One electron on the bare nuclei of C₂H₇BO₂ (SMILES CCB(O)O)

The 12 nuclei of C₂H₇BO₂ are fixed by this idealized Z-matrix, in bohr and degrees:
C1
C2 C1 2.9
B3 C2 3 C1 111
O4 B3 2.75 C2 120 C1 65
O5 B3 2.75 C2 120 C1 −120
H6 C1 2.1 C2 111 B3 −60
H7 C1 2.1 C2 111 B3 60
H8 C1 2.1 C2 109 B3 180
H9 C2 2.1 C1 109 H6 180
H10 C2 2.1 C1 110 H6 60
H11 O4 1.85 B3 105 C2 −90
H12 O5 1.85 B3 105 C2 90
One nonrelativistic electron in ℝ³ has H = −½Δ − Σ Zᵢ/rᵢ in atomic units. We enclose the deepest levels of this ion, C₂H₇BO₂³⁹⁺.

Bounds are rounded outwards (lower ones down, upper ones up). Percentages come from the printed numbers.

Near a nucleus Z, the other 11 attract by Φ + U₁ + U₂ + …, where the multipole Uₗ has the angular mean square (Mₗrˡ)²/(2l+1), so M₁ is the field. Its 1s level should be near e = −Z²/2 − Φ. Distances are shown rounded, but all sums use them unrounded.
C1: Φ = 6/2.9 + 5/4.86 + 8/6.07 + 8/6.98 + 3×1/2.1 + 1/4.10 + 1/4.12 + 1/5.93 + 1/7.04 ≈ 7.787, so e ≈ −25.787. The fields, 0.71 from C2, 0.23 from H6, 0.23 from H7, 0.23 from H8 and 7 more, combine to M₁ = 1.10; M₂ = 0.207 and M₃ = 0.180.
C2: Φ = 6/2.9 + 5/3 + 2×8/4.98 + 2×1/4.15 + 1/4.10 + 2×1/2.1 + 2×1/5.68 ≈ 8.978, so e ≈ −26.978. The fields, 0.71 from C1, 0.56 from B3, 0.32 from O4, 0.32 from O5 and 7 more, combine to M₁ = 0.931; M₂ = 0.191 and M₃ = 0.198.
B3: Φ = 6/4.86 + 6/3 + 2×8/2.75 + 2×1/5.34 + 1/6.68 + 1/4.18 + 1/4.17 + 2×1/3.69 ≈ 10.597, so e ≈ −23.097. The fields, 1.1 from O4, 1.1 from O5, 0.67 from C2, 0.25 from C1 and 7 more, combine to M₁ = 0.178; M₂ = 0.532 and M₃ = 0.294.
O4: Φ = 6/6.07 + 6/4.98 + 5/2.75 + 8/4.76 + 1/5.53 + 1/6.72 + 1/7.98 + 1/6.68 + 1/5.45 + 1/1.85 + 1/5.55 ≈ 7.201, so e ≈ −39.201. The fields, 0.66 from B3, 0.35 from O5, 0.29 from H11, 0.24 from C2 and 7 more, combine to M₁ = 1.36; M₂ = 0.281 and M₃ = 0.150.
O5: Φ = 6/6.98 + 6/4.98 + 5/2.75 + 8/4.76 + 1/7.84 + 1/6.88 + 1/8.68 + 1/5.07 + 1/6.30 + 1/5.55 + 1/1.85 ≈ 7.028, so e ≈ −39.028. The fields, 0.66 from B3, 0.35 from O4, 0.29 from H12, 0.24 from C2 and 7 more, combine to M₁ = 1.35; M₂ = 0.293 and M₃ = 0.152.

Cutting space into disjoint balls and their exterior, with Neumann conditions, lowers every level. For a nucleus alone in a ball of radius d, the slopes of hydrogen's regular s and p solutions at Zd give floors, in units of Z²: O (d = 1.1) has its first two levels above −0.501×64 and −0.151×64; C (d = 0.9) has its first two levels above −0.504×36 and −0.183×36; B (d = 0.9) has its first two levels above −0.514×25 and −0.198×25; H (d = 0.6) has no level under −2.557. In B3's ball the others attract by at most Σ Z/(distance − 0.9) ≈ 6/3.96 + 6/2.1 + 2×8/1.85 + 2×1/4.44 + 1/5.78 + 1/3.28 + 1/3.27 + 2×1/2.79, which rounds up to 15.0. The exterior's potential is harmonic, so it is lowest on some ball's surface. For each ball, here are that attraction, the floors under its first two levels, and the floor under the potential on its surface.
ball | others | first | second | surface
C1 | 10.7 | −28.9 | −17.3 | −17.4
C2 | 12.4 | −30.6 | −19.0 | −19.1
B3 | 15.0 | −27.9 | −20.0 | −20.6
O4 | 10.5 | −42.6 | −20.2 | −17.8
O5 | 10.3 | −42.4 | −20.0 | −17.6
H11 (the worst H) | 13.0 | −15.6 | – | −14.7
So at most 5 levels lie under ρ = −20.6, set by B3's surface, and the ground energy is at least −42.6, against −800 for the united atom.

With that count, Temple's lower bound lies about σ²/(−20.6 − e) under the energy of a trial function with variance σ². A plain 1s has σ² ≈ M₁²/Z² + 9M₂²/2Z⁴ + 45M₃²/Z⁶. The factor 1 + Σ Uₗ(1/(lZ²) + r/((l+1)Z)), over l ≤ L, cancels those multipoles and gains about 9M₁²/4Z⁴ + 15M₂²/2Z⁶ + 525M₃²/8Z⁸.
C1: σ² ≈ 1.10²/36 + 0.207²/288 + 0.180²/1037 ≈ 0.034, and with every remainder bounded it is at most 0.034, costing 0.034/5.19 = 0.0066. Polarizing gains 0.0021 + 6.9×10⁻⁶ + 1.3×10⁻⁶, and leaves σ² ≤ 0.00034, 8.9×10⁻⁵, 5.0×10⁻⁵ for L = 1, 2, 3.
C2: σ² ≈ 0.931²/36 + 0.191²/288 + 0.198²/1037 ≈ 0.024, and with every remainder bounded it is at most 0.025, costing 0.025/6.38 = 0.0039. Polarizing gains 0.0015 + 5.9×10⁻⁶ + 1.5×10⁻⁶, and leaves σ² ≤ 0.00021, 7.3×10⁻⁵, 2.6×10⁻⁵ for L = 1, 2, 3.
B3: σ² ≈ 0.178²/25 + 0.532²/139 + 0.294²/347 ≈ 0.0036, and with every remainder bounded it is at most 0.0038, costing 0.0038/2.50 = 0.0015. Polarizing gains 0.00011 + 0.00014 + 1.5×10⁻⁵, and leaves σ² ≤ 0.0025, 0.00035, 4.5×10⁻⁵ for L = 1, 2, 3.
O4: σ² ≈ 1.36²/64 + 0.281²/910 + 0.150²/5825 ≈ 0.029, and with every remainder bounded it is at most 0.029, costing 0.029/18.6 = 0.0016. Polarizing gains 0.0010 + 2.3×10⁻⁶ + 8.8×10⁻⁸, and leaves σ² ≤ 0.00013, 1.4×10⁻⁵, 8.4×10⁻⁶ for L = 1, 2, 3.
O5: σ² ≈ 1.35²/64 + 0.293²/910 + 0.152²/5825 ≈ 0.029, and with every remainder bounded it is at most 0.029, costing 0.029/18.4 = 0.0016. Polarizing gains 0.0010 + 2.5×10⁻⁶ + 9.0×10⁻⁸, and leaves σ² ≤ 0.00014, 1.4×10⁻⁵, 8.4×10⁻⁶ for L = 1, 2, 3.

Lehmann's method treats the 5 functions together: if (H−λ)(H−ρ) is negative on the span of m of them, m levels lie between λ and ρ. Terms between sites are bounded by Cauchy–Schwarz. This and Ritz's upper bounds take 0.6 s of interval arithmetic. The table has each level's enclosure without polarization, its widths before rounding as L grows, and the best enclosure.
level | near | L=0 | widths at L=1, 2, 3 | best | width/Φ
1 | O4 | [−39.2026, −39.2010] | 7×10⁻⁶, 6×10⁻⁷, 4×10⁻⁷ | [−39.2020353, −39.2020348] | 7×10⁻⁶%
2 | O5 | [−39.0296, −39.0280] | 7×10⁻⁶, 7×10⁻⁷, 4×10⁻⁷ | [−39.0290336, −39.0290331] | 7×10⁻⁶%
3 | C2 | [−26.9824, −26.9784] | 3×10⁻⁵, 1×10⁻⁵, 4×10⁻⁶ | [−26.980012, −26.980008] | 4×10⁻⁵%
4 | C1 | [−25.7932, −25.7865] | 6×10⁻⁵, 2×10⁻⁵, 9×10⁻⁶ | [−25.788651, −25.788641] | 0.0001%
5 | B3 | [−23.0984, −23.0968] | 0.001, 0.0001, 2×10⁻⁵ | [−23.09717, −23.09714] | 0.0003%

The O levels spread over at least 0.173, from O4 up to O5. The C levels spread over at least 1.19, from C2 up to C1. To more digits C1's e is in [−25.7865304, −25.7865303], so level 4 lies between 0.00211 and 0.00213 below it. The balls' −42.6 was 8.7% too low.